Proving the ground-state spin of a triangle of two-orbital ions with six electrons as the hopping varies

The cluster has six orbitals and six electrons, with model parameters in eV:
- ions A, B and C: orbitals a and b at ε = 0; U = 1.5, J = 0.3
Each atom has Σ εᵢnᵢ + U Σ nᵢ↑nᵢ↓, plus Kanamori's (U − 5J/2)nᵢnⱼ − 2J Sᵢ·Sⱼ + J(c†ᵢ↑c†ᵢ↓cⱼ↓cⱼ↑ + h.c.) for each pair of its orbitals. The hopping −t Σσ (c†ᵢσ cⱼσ + h.c.) has t = 1 for A(a)–B(a), B(a)–C(a) and A(a)–C(a); t = 0.5 for A(b)–B(b), B(b)–C(b) and A(b)–C(b).

Let H(λ) be this Hamiltonian with every hopping multiplied by λ. E(S) is the finite model's lowest energy with six electrons and total spin S. Which spin is lowest at each point of 0.4 ≤ λ ≤ 1?

Lower bounds are rounded down, intervals where the spin is proved are rounded inwards, and those that contain a crossing outwards. Percentages come from the printed intervals.

Values on a grid prove nothing in between, but each E is a minimum of functions linear in λ, and so is concave. It therefore lies above the chord through any two lower bounds, between their points, and below the straight line ⟨H(λ)⟩ of any one trial state, whose slope is that state's hopping energy per unit λ. The lower bounds below come from verified Cholesky factorizations (the numbers of multiplets are 175 for S = 0 and 189 for S = 1; 0.2 s in all), and the lines from the lowest state at each point, rounded upwards.

λ | E(0) ≥ | line above E(0) | E(1) ≥ | line above E(1) | other spins ≥
0.4 | 1.2060 | 2.2812 − 2.6877λ | 1.2489 | 2.2998 − 2.6269λ | 1.4398
0.6 | 0.5922 | 2.6271 − 3.3913λ | 0.6443 | 2.6492 − 3.3412λ | 1.0056
0.7 | 0.2408 | 2.7791 − 3.6261λ | 0.2827 | 3.5658 − 4.69λ | 0.7541
0.745 | 0.0756 | 2.8415 − 3.7125λ | 0.0707 | 3.594 − 4.729λ | 0.6364
1 | −0.9254 | 3.7522 − 4.6775λ | −1.1534 | 3.6991 − 4.8524λ | −0.0624

The lines above E(1) from λ = 0.745 and 1 meet at λ ≈ 0.851702, at a height of −0.4337. The nearest rival chord, under E(0), is at −0.3433 there and clears both ends too, so S = 1 on that whole interval. Between λ = 0.7 and 0.745, the chord under E(1) minus the line 2.7791 − 3.6261λ above E(0) goes from 0.04187 to −0.0069555, which gives S = 0 from 0.7 up to 0.738. Between λ = 0.745 and 0.7, the chord under E(0) minus the line 3.594 − 4.729λ above E(1) goes from 0.004705 to −0.0429, which gives S = 1 from 0.745 down to 0.7406. The points were chosen one at a time, each near the middle of a long stretch that was still open. Using every interval's chords and the lines from its two ends, they decide this much:

point added | proved | share of the range left open
0.4 and 1 | S = 0 on (0.4, 0.432); S = 1 on (0.825, 1) | 66%
0.6 | S = 0 on (0.4, 0.647); S = 1 on (0.785, 1) | 23%
0.7 | S = 0 on (0.4, 0.736); S = 1 on (0.753, 1) | 2.8%
0.745 | S = 0 on (0.4, 0.74); S = 1 on (0.7406, 1) | 0.10%

The singlet and the triplet cross somewhere in 0.7400 ≤ λ ≤ 0.7406. At λ = 0.745 their lines' slopes are −3.7125 and −4.729, so raising λ favours the triplet.